Testing a 2-RDM bound against second-order perturbation theory: 6 electrons in 5 orbitals of formaldehyde oxide with its C–O2 bond stretched to 1.75 Å

Formaldehyde oxide (CH₂O₂, SMILES C=[O+][O-], with its heavy atoms numbered from the left), with its C–O2 bond stretched from 1.25 to 1.75 Å. Bond lengths in Å: C–H4 1.08. We keep 6 electrons in 5 localized RHF/cc-pVDZ orbitals, and freeze the other 18. Filled in the mean field: 1 = σ(C–H4), 2 = p(O2), 3 = σ(C–O2). Empty: 4 = p(C), 5 = σ*(C–H4).

H = Σ h_pq E_pq + ½ Σ (pq|rs)(E_pq E_rs − δ_qr E_ps), where E_pq = a_p†a_q + b_p†b_q, and a and b annihilate up and down electrons. Our bounds are for this finite model, defined by these rounded integrals, with h_pq = h_qp, (pq|rs) = (qp|rs) = (rs|pq) and all others zero. All energies are in millihartree.
h11 = −2809, h22 = −2735, h33 = −3011, h44 = −2412, h55 = −1857, h13 = −123, h15 = −243, h24 = 67, h35 = 4
(11|11) = 723, (11|22) = 259, (11|33) = 381, (11|44) = 470, (11|55) = 643, (22|22) = 691, (22|33) = 508, (22|44) = 365, (22|55) = 256, (33|33) = 608, (33|44) = 453, (33|55) = 374, (44|44) = 527, (44|55) = 445, (55|55) = 635
(12|12) = 4, (13|13) = 17, (14|14) = 42, (15|15) = 149, (23|23) = 29, (24|24) = 82, (25|25) = 2, (34|34) = 26, (35|35) = 18, (45|45) = 24
(11|13) = −1, (11|15) = 19, (11|24) = 73, (11|35) = 30, (22|13) = 9, (22|15) = 38, (22|24) = −143, (22|35) = −16, (33|13) = 28, (33|15) = 79, (33|24) = −24, (33|35) = −13, (44|13) = 17, (44|15) = 104, (44|24) = 52, (44|35) = −6, (55|13) = −5, (55|15) = −12, (55|24) = 65, (55|35) = 23
(12|14) = 12, (12|23) = 2, (12|25) = 2, (12|34) = 6, (12|45) = 8, (13|15) = 18, (13|24) = 5, (13|35) = 8, (14|23) = 10, (14|25) = 7, (14|34) = 17, (14|45) = 28, (15|24) = 21, (15|35) = −16, (23|34) = 9, (23|45) = 5, (24|35) = 4, (25|34) = 2, (25|45) = 6, (34|45) = 9

To see why a bound on the energy E of the lowest singlet is loose, we weaken the correlation. Let F = Σ ε_p n_p, where ε is the diagonal of the Fock matrix, and replace H by F + λ(H − F). Does the bound get the energy right to second order in λ, and which conditions make it do so? The variational 2-RDM (two-electron reduced density matrix) lower bound, or bootstrap, is a semidefinite program. Its unknowns are the one- and two-body moments (expectation values), and it minimizes ⟨H⟩ under conditions that the true state meets. The moments that it finds, the minimizer, need not be those of any state. They can be taken real, and averaged over spin rotations and the changes of orbitals' signs that leave H unchanged. We start with the sum rules ⟨N⟩ = 6, ⟨E_pq N⟩ = 6⟨E_pq⟩ and ⟨S²⟩ = 0, and with ⟨O†O⟩ ≥ 0 for every O that removes two electrons (the P condition), adds two (Q) or moves one (G). At each step we try further conditions, shortlist them by their results, and from that list keep the cheapest that gains at least half as much as the best, as λ → 0 when we aim at weak coupling and otherwise at λ = 1. But if we aim at weak coupling and some get the second order right, we keep the cheapest of those.

For orbital 1, say, α1 = a1†a1, β1 = b1†b1, α1′ = 1 − α1, n1 = E11, m1 = 2 − n1, S1 is its spin, and z1, s1 and d1 project on zero, single and double occupation. A configuration lists the number of electrons in each orbital. The upper bound comes from a trial state, here the lowest singlet eigenvector, at −10620.713. Its main configurations, with their weights rounded down, are 22200 97.4%, 20220 0.92%, 02202 0.67%, 21210 0.52%, 11211 0.10%, 02220 0.09%. Numbers are computed in floating point unless they are called proved. Proved bounds are rounded outwards. Unproved energies and gains can be off by 1 in their last digit, as we round them so that they add up. Working uses the printed numbers, an expectation value given without working uses the unrounded moments, and a 0 may be a small number rounded.

The ε_p = h_pp + Σ_i [2(pp|ii) − (pi|pi)], summed over filled i, are −827, −543, −671, 14 and 520. The mean-field determinant has ⟨H⟩ = −10596.
Second-order perturbation theory lowers the energy by λ² times the sum over excitations of a squared matrix element divided by the rise in F. That is 149²/2694 ≈ 8.24 for 11→55, 82²/1114 ≈ 6.04 for 22→44, 42²/1682 ≈ 1.05 for 11→44, 4(7² − 7·21 + 21²)/1904 ≈ 0.72 for 12→45, 26²/1370 ≈ 0.49 for 33→44, 2·17²/1526 ≈ 0.38 for 13→44, 2·16²/2538 ≈ 0.20 for 13→55, 18²/2382 ≈ 0.14 for 33→55 and 0.03 for the rest, which add up to 17.29.

At λ = 1, ½ and ¼, the lowest singlet's energy less the determinant's, divided by λ², is −24.713, −19.856 and −18.396. The gaps that P, Q and G leave, divided by λ², are 1.226, 0.677 and 0.555. Their limit as λ → 0 comes from another semidefinite program, for the first- and second-order changes in the moments, and is 0.479. It isn't zero, so P, Q and G get even the second-order energy wrong.

Step 1. We aim at weak coupling, and look at λ = ¼, with the lowest eigenvector there as the trial state. We show a few of the moments, rounded, in units of 10⁻⁶. We mostly pick ones that differ a lot from the trial state's, or that a test below depends on.
moment | meaning | trial state | minimizer
d4 | p(C) doubly occupied | 442 | 456
m1 | holes in σ(C–H4) | 598 | 572
z1 | σ(C–H4) empty | 272 | 279
m1m2 | holes in σ(C–H4) times holes in p(O2) | 28 | 172
n4n5 | electrons in p(C) times electrons in σ*(C–H4) | 29 | 233
E51² | a pair from σ(C–H4) to σ*(C–H4) | −30196 | −30804
E41E52 | electrons from σ(C–H4) to p(C) and from p(O2) to σ*(C–H4) | 1549 | −2924
Against the trial state, the minimizer changes the terms of H that move no electrons by +0.037. Among the others, it saves most on moving a pair from σ(C–H4) to σ*(C–H4) (−0.023), then two electrons from σ(C–H4) and p(O2) to p(C) and σ*(C–H4) (−0.021), then a pair from σ(C–O2) to σ*(C–H4) (−0.015).
With K = n4 + n5 electrons excited, ⟨K(K − 1)⟩/⟨K⟩ would be 1 for double excitations alone. It is 1.00 in the trial state and 1.29 in the minimizer, whose excitations come in larger bunches.

To leading order, a double excitation's probability is the square of its amplitude, the moment that moves two electrons from given filled to given empty spin orbitals. So the sum of those squares, divided by half the number of excited electrons, should be at most 1 to that order. It is 0.996 in the trial state and 1.042 in the minimizer, which gets more amplitude than it pays for in excited electrons.

To find the numbered tests, we scan thousands of simple inequalities at the minimizer, and pick a few that it breaks, favouring short ones with a large estimated gain.

(1) An odd number of electrons in p(O2) leaves a net spin. With Y = m2 − 1 and T = 2 S1 − S2 − 2 S4, Y + 2Tz is odd, so its square is at least 1, and averaging over rotations gives 3Y² + 4T² ≥ 3.
⟨Y²⟩ = ⟨1 − m2 + 2 z2⟩ = 999967
⟨T²⟩ = ⟨3 s1 + ¾ s2 + 3 s4 − 4 S1·S2 − 8 S1·S4 + 4 S2·S4⟩ = 6
⟨3Y² + 4T² − 3⟩ = 3(999967) + 4(6) − 3000000 = −75, which is impossible. The trial state gives 659. Mixing in 75/734 ≈ 10% of the trial state would repair it, so alone it can close at most that much of the gap.

(2) W = S1·S3 − S1·S4 vanishes unless σ(C–H4) has an unpaired electron. If only orbital 3 has one too, W ≥ −¾, and if only 4 has, W ≥ −¼. If both have, W is 0 in the quartet and ±½√3 in the doublets. So, rounding down, W ≥ −⅞ s1.
⟨⅞ s1 + S1·S3 − S1·S4⟩ = ⅞(14) + (−13) − 8 = −8.75, which is impossible. The trial state gives 20.9.

Erdahl's T1 condition is ⟨O†O + OO†⟩ ≥ 0 for any sum O of products of three annihilators. The three-body terms cancel. T2 is like T1, but for products of a creator followed by two annihilators. T2′ extends T2 by letting each of its two squares add its own single annihilators, on any of the same orbitals, to O. Three sets in braces give the orbitals for each of O's three factors. Doublet or quartet limits O to that spin. We can ask that a few orbitals have a positive reduced density matrix, with only the electron numbers and spins that the other orbitals can complete. Its higher moments are new unknowns, shared with any other condition on those orbitals.
A condition's cost is its number of Lagrange multipliers: one for an equation or inequality, and r(r + 1)/2 for each spin block with r rows, which makes 1000 for P, Q and G.
Several candidates are chosen in advance, with each factor on all the filled or all the empty orbitals. They include two blocks of T2′ that we already expect, together, to get the second order right. To search for good orbitals for another condition, we estimate the gains of many choices at the λ that we look at, solve with up to three of the most promising, and list the best at that λ. Other candidates may just take the orbitals of a numbered test. In all we solve with 15 conditions, and list 13.
condition | cost | gap/λ² at 1 | at ½ | at ¼ | as λ → 0
(1) alone | 1 | 1.226 | 0.669 | 0.544 | 0.474
T2 on {1,2,3}†{4,5}{4,5} | 84 | 1.226 | 0.677 | 0.555 | 0.479
density matrix of {1,3,4} | 91 | 0.907 | 0.469 | 0.368 | 0.315
T1 on {1,2,3}{1,2,3}{4,5} | 192 | 0.998 | 0.437 | 0.300 | 0.241
T2′ on {1,2,3}†{4,5}{4,5} | 259 | 0.755 | 0.235 | 0.140 | 0.088
T2 on {4,5}†{1,2,3}{4,5} | 378 | 1.093 | 0.424 | 0.266 | 0.205
T1 on {4,5}{1,3,4}{1,2,3,4} | 396 | 0.336 | 0.122 | 0.107 | 0.120
T2′ on {4,5}†{1,2,3}{1,2,3} | 427 | 1.187 | 0.478 | 0.288 | 0.168
doublet T2 on {1,4,5}†{1,5}{2,4,5} | 561 | 0.633 | 0.247 | 0.189 | 0.172
T2′ on {1,2,5}†{1,2}{4,5} | 606 | 0.820 | 0.335 | 0.256 | 0.224
T2′ on {1,2,3}†{4,5}{1,4,5} | 640 | 0.676 | 0.202 | 0.121 | 0.081
T2′ on {1,2,3}†{4,5}{4,5} plus T2′ on {4,5}†{1,2,3}{1,2,3} | 686 | 0.754 | 0.218 | 0.095 | 0.000
doublet T1 | 820 | 0.110 | 0.026 | 0.019 | 0.024
The cheapest that gets the second order right, to these digits, is T2′ on {1,2,3}†{4,5}{4,5} plus T2′ on {4,5}†{1,2,3}{1,2,3}. We keep T2′ on {1,2,3}†{4,5}{4,5} plus T2′ on {4,5}†{1,2,3}{1,2,3}.

Step 2. We aim at full strength, and look at λ = 1. The unit is now 10⁻⁵.
moment | meaning | trial state | minimizer
m1m2 | holes in σ(C–H4) times holes in p(O2) | 160 | 741
m1n5 | holes in σ(C–H4) times electrons in σ*(C–H4) | 2960 | 3238
n4n5 | electrons in p(C) times electrons in σ*(C–H4) | 170 | 921
S2·S5 | spin correlation of p(O2) and σ*(C–H4) | 27 | 55
E51 | an electron from σ(C–H4) to σ*(C–H4) | −1026 | −1041
Against the trial state, the minimizer changes the terms of H that move no electrons by +1.68. Among the others, it saves most on moving an electron from σ(C–H4) to σ*(C–H4) (−0.59), then two electrons from σ(C–H4) and p(O2) to p(C) and σ*(C–H4) (−0.43), then a pair from p(O2) to p(C) (−0.42).
⟨K(K − 1)⟩/⟨K⟩ is 1.21, against 0.91 in the trial state.

(3) This tests the amplitude for moving two electrons from σ(C–H4) to p(O2) and p(C) with the T1 operators u = a1b1a5, v = b2a4a5 and w = a3b3a5, writing (u,v) for ⟨u†v + vu†⟩.
(u,u) = ⟨α1β1α5 + α1′β1′α5′⟩ = ⟨½ n5 + z1 − ½ m1n5⟩ = ½(1700) + 816 − ½(3238) = 47
(v,v) = ⟨β2α4α5 + β2′α4′α5′⟩ = ⟨½ m2 − ¼ m2n4 − ¼ m2n5 + ¼ n4n5 − ⅓ S2·S4 − ⅓ S2·S5 + ⅓ S4·S5⟩ = ½(2714) − ¼(4780) − ¼(686) + ¼(921) − ⅓(−483) − ⅓(55) + ⅓(−79) ≈ 337
(w,w) = ⟨α3β3α5 + α3′β3′α5′⟩ = ⟨½ n5 + z3 − ½ m3n5⟩ = ½(1700) + 121 − ½(273) = 834.5
(u,v) = ⟨−a4†b2†b1a1⟩ = ⟨−½ E21E41⟩ = −½(338) = −169
(u,w) = ⟨a3†b3†b1a1⟩ = ⟨½ E31²⟩ = ½(458) = 229
(v,w) = ⟨−a4†b2†b3a3⟩ = ⟨−½ E23E43⟩ = −½(320) = −160
For O = 5u + 2v − w, (O,O) = 25(47) + 4(337) + 834.5 + 20(−169) − 10(229) − 4(−160) = −1672.5, which is impossible. The trial state gives 464.

(4) The spin of p(O2) can couple to σ*(C–H4) only while that holds one electron, and S2·S5 is −¾ in a singlet and ¼ in a triplet. So S2·S5 ≤ ¼ s5.
⟨¼ s5 − S2·S5⟩ = ¼(124) − 55 = −24, which is impossible. The trial state gives 3.6.

Braces limit O to some orbitals.
We solve with 10 conditions, and list 7.
condition | cost | gap/λ² at 1 | at ½ | at ¼ | as λ → 0
(3) with any coefficients | 6 | 0.693 | 0.218 | 0.095 | 0.000
(4) for every choice of orbitals | 20 | 0.747 | 0.215 | 0.093 | 0.000
T1 on {1,2,3}{4,5}{4,5} | 84 | 0.722 | 0.211 | 0.091 | 0.000
density matrix of {1,2,4,5} | 475 | 0.101 | 0.017 | 0.003 | 0.000
T2′ on {1,4,5} | 606 | 0.598 | 0.195 | 0.087 | 0.000
doublet T1 | 820 | 0.110 | 0.021 | 0.009 | 0.000
T2 on {1,2,3}†{1,2,3}{4,5} | 837 | 0.644 | 0.163 | 0.065 | 0.000
We keep the density matrix of {1,2,4,5}.

At λ = 1 the gap is now 0.101, and the error in the second-order energy has gone from 0.479 to 0.000. Leaving out each addition in turn would lose 0.005 and 0.653 at λ = 1. For comparison, P, Q and G would leave 0.110 with all of T1 at a cost of 875, or 0.005 with all of T2′ at a cost of 10455.

For the conditions that we kept, the Lagrange multipliers write H as a constant plus terms with nonnegative expectation values (a sum-of-squares certificate, too long to print). Rounding them and the trial state, checking in exact arithmetic and rounding the result outwards proves −10620.814 ≤ E ≤ −10620.712.
Evaluating the certificate in the trial state shows where the remaining gap is, rounded so as to add up: 0.011 in P, 0.038 in Q, 0.019 in G, 0.010 in T2′ on {1,2,3}†{4,5}{4,5} plus T2′ on {4,5}†{1,2,3}{1,2,3} and 0.023 in the density matrix of {1,2,4,5}.